Making a bootstrap see the offset charge of a Cooper-pair box with Josephson energy −3 cos φ − 0.5 cos 2φ

An island has H = 4(n − g)² + V in units of e²/2C, with V = −3 cos φ − 0.5 cos 2φ and offset charge g = 0.3. The phase has period 2π, and n = −i d/dφ counts Cooper pairs, with no cut-off. Bound the ground energy E₀.

Bounds, including those on the charging energy, ε and the shift, are rounded outwards (lower ones down, upper ones up). Gaps and percentages come from the printed numbers.

The charging energy is 4n² − 2.4n + 0.36. With u = exp(iφ), n − g has the same commutators as n, so squares alone can't prove more than the ground energy at g = 0. But charges are integers, which makes P = n(n − 1) nonnegative.

Subtracting
  0.1n(n − 1)
leaves the charging energy 3.9n² − 2.3n + 0.36, which is at least 0.0208 for all real n. Its offset can only raise the energy, so E₀ ≥ 0.0208 + min ε, where ε is the local energy of any exp F under 3.9n² + V. Take
  F = 0.68 cos φ − 0.01 cos 2φ
  ∂F = −0.68 sin φ + 0.02 sin 2φ
  ε = −0.90246 − 0.29496 cos φ + 0.24568 cos 2φ − 0.05304 cos 3φ + 0.00078 cos 4φ
A sum of squares proves ε ≥ −1.16, so E₀ ≥ −1.1392. On the charge states −1, 0, 1, 2,
  H = [6.76, −1.5, −0.25, 0; −1.5, 0.36, −1.5, −0.25; −0.25, −1.5, 1.96, −1.5; 0, −0.25, −1.5, 11.56],
and the vector (0.22, 1, 0.6, 0.09) gives E₀ ≤ −0.880.

Level L imposes ⟨O†O⟩ ≥ 0 on products of up to L of V's exponentials, or up to L − 1 and one charge, and ⟨O†PO⟩ ≥ 0 on products of up to L − 1. The duals are checked exactly. The gap is the distance to the best upper bound, relative to the shift E₀(g) − E₀(0) ≈ 0.117.

L | free moments | lower bound without P | with P | gap | seconds
1 | 8 | −1.06 | −1.06 | 1.4 | 0.02
2 | 20 | −1.01003 | −0.89321 | 0.0014 | 0.03
3 | 32 | −1.00978446 | −0.89304344 | 8.5×10⁻⁸ | 0.07

A trial state with |n| ≤ 30 gives E₀ ≤ −0.89304343. At g = 0, the last bound without P and a similar trial state put E₀(0) in [−1.00978446, −1.00978392], so the shift lies in [0.11674048, 0.11674103]. At level 2 the heaviest term with P is about 1.6 O†PO, with O ≈ 1 − 0.2u − 0.2u⁻¹, rounded to tenths and without any smaller terms.

kept at level 2 (selected cases) | lower bound | part of the full gain
no P | −1.0101 | 0%
only ⟨P⟩ ≥ 0 | −1.0079 | 1.9%
everything | −0.8933 | 100%

The last optimum without P has ⟨n⟩ = g and ⟨n(n − 1)⟩ = −0.019, which no integer charge allows.

As the offset varies:

g | E₀, from level 2 and a trial state
0.1 | [−0.99455, −0.99390]
0.2 | [−0.95123, −0.95057]
0.4 | [−0.842682, −0.842658]
0.5 | [−0.822364, −0.822358]